Replacing an exponential by a rational function for a Yukawa well in four dimensions

(a) A particle in four dimensions has H = −∇² + V with V = r − 36e^(−r)/r (ħ²/2m = 1). E₀ is its lowest energy with angular momentum ℓ = 1. Enclose E₀ using only rational arithmetic for the lower bound.
(b) As in (a), with ℓ = 2.

Bounds are rounded outwards (lower ones down, upper ones up). Gaps and percentages come from the rounded numbers as printed.

(a) Writing ψ = rYf(r), with Y a spherical harmonic, makes f a radial function in 6 dimensions, with ∇²f = f″ + 5f′/r and weight r⁵.

For real W(r), integrating ‖f′ + Wf‖² by parts gives H = A†A + U, with A = d/dr + W and U = V + div W − W², where div W = W′ + 5W/r (it is enough to treat f that vanish near r = 0). As A†A ≥ 0, E₀ ≥ inf U, and a number lies under U if the difference can be written with no negative term. Cutting the series of e^r makes the well deeper, so V may be replaced by a rational function under it.

With V ≥ r − 36/(r + r²) and W = 2(8r + 11)/(3(r + 1)),
  div W − W² = −2(128r³ + 232r² − 34r − 165)/(9r(r + 1)²)
  r(r + 1)²(U + 236/9) = r⁴ − 2r³/9 + 17r²/9 − 20r/9 + 2/3 = (r − 1/2)²(r² + 7r/9 + 29/12) + 1/16 ≥ 0
so E₀ ≥ −236/9 > −26.223.

With V ≥ r − 36/(r + r² + r³/2) and W = (63r + 89)/(12(r + 1)),
  div W − W² = −(3969r³ + 7434r² − 887r − 5340)/(144r(r + 1)²)
  r(r + 1)²(r² + 2r + 2)(U + 137/6) = r⁶ − 35r⁵/48 − 101r⁴/12 + 1961r³/144 + 947r²/72 − 853r/72 + 13/6 = (r − 1/3)²[(r − 2)²(r² + 63r/16 + 229/72) + 1055r/216 + 719/108] + 47r/243 + 13/972 ≥ 0
so E₀ ≥ −137/6 > −22.834.

Upper bound. With the true V, f = e^(−ar) has ⟨H⟩ = a² + 3/a − (72a/5)(2a/(2a + 1))⁵, least near a = 6.81. For a = 20/3, E₀ ≤ 400/9 + 9/20 − 96(40/43)⁵ < −21.975.

So −22.834 ≤ E₀ ≤ −21.975, a gap of 1.9% of the kinetic energy (46.4). Numerically (uncertified) E₀ ≈ −22.0130. On the same scale the lower bounds −26.223 and −22.834 miss it by 9.1% and 1.8%, and the upper by 0.082%.

(b) Writing ψ = r²Yf(r), with Y a spherical harmonic, makes f a radial function in 8 dimensions, with ∇²f = f″ + 7f′/r and weight r⁷.

For real W(r), integrating ‖f′ + Wf‖² by parts gives H = A†A + U, with A = d/dr + W and U = V + div W − W², where div W = W′ + 7W/r (it is enough to treat f that vanish near r = 0).

With V ≥ r − 36/(r + r²) and W = (6r + 11)/(2(r + 1)),
  div W − W² = −(36r³ + 48r² − 107r − 154)/(4r(r + 1)²)
  r(r + 1)²(U + 49/8) = r⁴ − 7r³/8 + 5r²/4 − 25r/8 + 5/2 = (r − 1)²(r² + 9r/8 + 5/2) + 3r/4 ≥ 0
so E₀ ≥ −49/8 = −6.125.

With V ≥ r − 36/(r + r² + r³/2) and W = (13r + 28)/(5(r + 1)),
  div W − W² = −(169r³ + 273r² − 576r − 980)/(25r(r + 1)²)
  r(r + 1)²(r² + 2r + 2)(U + 12/5) = r⁶ − 9r⁵/25 − 196r⁴/25 + 262r³/25 + 196r²/25 − 368r/25 + 32/5 = (r − 3/2)²[r(r − 1)²(r + 116/25) + (611/100)(r − 2/3)² + 511r/675 + 29/225] + 421r³/540 + 391r²/240 ≥ 0
so E₀ ≥ −12/5 = −2.4.

Upper bound. With the true V, f = e^(−ar) has ⟨H⟩ = a² + 4/a − (72a/7)(2a/(2a + 1))⁷, least near a = 4.19. For a = 4, E₀ ≤ 16 + 1 − (288/7)(8/9)⁷ < −1.039.

So −2.400 ≤ E₀ ≤ −1.039, a gap of 7.8% of the kinetic energy (17.5). Numerically (uncertified) E₀ ≈ −1.1260. On the same scale the lower bounds −6.125 and −2.400 miss it by 29% and 7.3%, and the upper by 0.50%.